Which of these steps are valid? Checking proposed lower bounds for the ³D° energy of Cu²³⁺

In Cu²³⁺, N = 6 electrons move around a fixed nucleus of charge Z = 29. In atomic units their nonrelativistic Hamiltonian is H = Σ h_i + Σ 1/r_ij, with h = −½∇² − Z/r and the second sum over the 15 pairs. We bound E, the lowest energy with total spin S = 1, orbital angular momentum L = 2 and odd parity, in the continuum and not just in a basis set. H conserves those and the z components of S and L, so we fix them all. States and levels of H always mean those of this sector. Working is shown rounded, but the final bounds have been verified in interval arithmetic from the exact integrals. Bounds on E are rounded outwards, and other bounds may be too. Some working uses unrounded values, so its last digits may not match, and a number printed as zero may only be small.

Shells and pairs
The levels of h are −Z²/2n², which is −420.5 for the K shell (1s) and −105.125 for the L shell (2s and 2p). Call everything orthogonal to them external, or X. There h ≥ −Z²/18 = −46.7. The lowest occupation of the shells is K²L⁴, with a one-electron energy of −(3/2)Z² = −1261.5. Its only ³D° term comes from the configuration 1s² 2s 2p³. Call it Φ. Here are the hydrogenic pair states, with the mean number of pairs that Φ has in each.
pair | number | ⟨r₁₂⟩ | ⟨1/r₁₂⟩
1s² ¹S | 1 | 0.07543 | 18.12
1s2s ¹S | 1/2 | 0.2128 | 6.723
1s2s ³S | 3/2 | 0.2159 | 5.450
1s2p ¹P° | 3/2 | 0.1761 | 7.536
1s2p ³P° | 9/2 | 0.1856 | 6.546
2s² ¹S | 0 | 0.2919 | 4.361
2s2p ¹P° | 1/2 | 0.2320 | 5.551
2s2p ³P° | 5/2 | 0.3071 | 3.852
2p² ¹S | 0 | 0.2356 | 6.287
2p² ³P | 3/2 | 0.2489 | 4.758
2p² ¹D | 3/2 | 0.2436 | 5.370
The pairs 2s² ¹S and 2p² ¹S have the same symmetry. The element between them is 0.06509 for r₁₂.

The upper bound
Summed over the pairs, the repulsion is 18.12 + (1/2)·6.723 + (3/2)·5.450 + (3/2)·7.536 + (9/2)·6.546 + (1/2)·5.551 + (5/2)·3.852 + (3/2)·4.758 + (3/2)·5.370 = 98.0, so the hydrogenic state has the energy −1163.5. With Z − q in place of Z in its orbitals, it has −(3/2)(Z² − q²) + 3.380(Z − q). That is least at q = 1.13, and gives E ≤ −1165.3. Hydrogenic orbitals with the separate charges 28.6 for 1s, 27.4 for 2s and 26.3 for 2p, made orthogonal in order of n, give E ≤ −1166.7.

A valid lower bound to start from
Bazley's inequality says that 1/r₁₂ ≥ Π(Π r₁₂ Π)⁻¹Π for any projector Π on pair states. For each pair we may choose Π according to where the other electrons are, since that commutes with everything that acts on the pair. Take Π to project on the KK, KL or LL pair states, whichever makes the number of K electrons 2. The resulting Hamiltonian conserves the occupation of the shells. With two K electrons, each pair within the K and L shells keeps a repulsion of 1/⟨r₁₂⟩. The exception is 2s² ¹S with 2p² ¹S, whose 2 × 2 matrix has to be inverted. That gives them 3.651 and 4.523, with −1.009 between them. All other pairs keep nothing.

Φ keeps a repulsion of 13.26 + (1/2)·4.700 + (3/2)·4.631 + (3/2)·5.677 + (9/2)·5.389 + (1/2)·4.311 + (5/2)·3.256 + (3/2)·4.017 + (3/2)·4.105 = 77.8, which gives an energy of −1183.7. Each other occupation that occurs in the sector has a floor under its energy.
occupation | one-electron energy ≥ | lowest term | repulsion kept | floor
K²L³X | −1203.1 | 1s² 2s² 2p with 1s² 2p³ ²P° | 53.3 | −1149.8
K²L²X² | −1144.7 | 1s² 2s² with 1s² 2p² ¹S | 35.3 | −1109.4
Of the remaining occupations that symmetry doesn't rule out, K²LX³ has the lowest floor, −1063.7.
So −1183.8 ≤ E ≤ −1166.7. Here, as exercises, are some proposals for other steps that a proof might take. We set them knowing the answers, and any of them may be wrong on purpose. An operator inequality has to hold in every state, so one test function can refute it, but only an argument can confirm it.

Proposal 1
Turn a pair term into a one-electron term. If there are n L electrons, the number of pairs among them is at least 2.5n − 4.5.
Check: There are n(n − 1)/2 pairs. In Φ that is 6, against 5.5. Completing the square for any real n would need the constant 3²/2 = 4.5. But n is a whole number, and 2.5n − n(n − 1)/2 is then at most 4.5, which it reaches at n = 3. So the step is valid.

Proposal 2
Use the screened 2p orbitals of charge 26.3, with projector p, in place of the hydrogenic ones. For l = 1, bound the one-electron operator by h ≥ −106.65p − 67(1 − p).
Check: In the screened orbital itself ⟨h⟩ = −104.21, so no harm shows there. But h couples it to other orbitals. Its squared overlap with the true 2p is [4·26.3·29/55.3²]⁵ = 0.9881. In the true orbital the left side is −105.12, and the right side is −106.65·0.9881 − 67·0.0119 = −106.18. To find a valid coefficient, note that h + 67 has one negative level with l = 1, and that the next level of h is −46.72. So the mean of its inverse in the screened orbital is at most G = −0.9881/38.12 + 0.0119/20.28 = −0.02533. Since that is negative, h + 67 ≥ p/G. Any coefficient of p up to −67 + 1/G = −106.48 is therefore valid, and so is the step.

Proposal 3
Replace the repulsion by a simpler function, with 1/r₁₂ ≥ 5.7 − 36r₁₂².
Check: The function 1/r + 36r² is least where r³ = 1/(2·36), or r = 0.240, and there it is 3/2r = 6.24. That has to be at least 5.7, so the step is valid. Summed over the pairs of Φ, the right side has the mean 15·5.7 − 36·0.867 = 54.3, against the 77.8 that Bazley's inequality keeps.

Proposal 4
Use Onsager's inequality, Σ 1/r_ij ≥ Σ (w∗σ)(r_i) − ½∫σ(w∗σ) − Nw(0)/2 for any charge σ, with w(r) = 1/(r + 0.046).
Check: This w is at most 1/r. The argument also needs the w-energy of the electrons minus σ to be nonnegative, so the Fourier transform of w must be nonnegative. This w is the integral over t > 0 of exp(−0.046t) exp(−tr), and exp(−tr) has the transform 8πt/(k² + t²)². So the step is valid. Its last term costs 6·21.7/2 = 65.2, where the whole repulsion of Φ is 98.0.

Proposal 5
Give both ψ = 2p² ¹D and the excited pair ψ′ = 2p3p ¹D some repulsion, with 1/r₁₂ ≥ 3.23|ψ⟩⟨ψ| + 2.1|ψ′⟩⟨ψ′|.
Check: The mean distances are 0.2436 and 0.4584, whose inverses are 4.11 and 2.18, so each term would be valid alone. But the two states have the same symmetry, and r₁₂ has an element of size 0.0662 between them. The sum is valid exactly if the 2 × 2 matrix of r₁₂ is at most diag(1/3.23, 1/2.1). The diagonal margins are 0.0660 and 0.0178, and their geometric mean, 0.0342, has to be at least that element. So the step is false. The second coefficient would have to come down to 1/(0.4584 + 0.0662²/0.0660) = 1.91.

Proposal 6
Let the pair state ψ = 1s2p ¹P° keep more, at the price of an attraction in every other pair state: 1/r₁₂ ≥ 7.12|ψ⟩⟨ψ| − κ(1 − |ψ⟩⟨ψ|), with κ = 20.
Check: This gives up 7.536 − 7.12 = 0.416 in ψ. Test it on f = [1 + c(r₁₂ − ⟨r₁₂⟩)]ψ, which keeps the electrons further apart and has ⟨ψ|f⟩ = 1. With u = ⟨r₁₂⟩⟨1/r₁₂⟩ − 1 = 0.327, its repulsion is ⟨1/r₁₂⟩ − 2cu + c²u⟨r₁₂⟩, and its weight outside ψ is c² times the variance of r₁₂, which is 0.00689. At the worst c, 1.68, we find that ψ must give up at least 0.327²/(0.327·0.176 + 20·0.00689) = 0.549. So the step is false. For a sufficient condition, the Schur complement shows that it is enough to give up 1/(1/Δ + κ/σ²), where Δ = ⟨1/r₁₂⟩ − 1/⟨r₁₂⟩ = 1.86 and σ² = 37.2 is the variance of 1/r₁₂. That comes to 0.930, so the step becomes valid with 6.60 in place of 7.12.

Proposal 7
For the pair state ψ = 2s2p ¹P°, use 1/r₁₂ ≥ w|ψ⟩⟨ψ| with w = 1/√⟨r₁₂²⟩.
Check: Here w = 1/√0.06421 = 3.95. The sharpest test is the function f = r₁₂ψ, for which the left side is ⟨f|1/r₁₂|f⟩ = ⟨r₁₂⟩ = 0.232 and the right side is w⟨r₁₂⟩² = 0.212. So the step is valid, and follows from Bazley's inequality, which keeps 1/0.2320 = 4.31.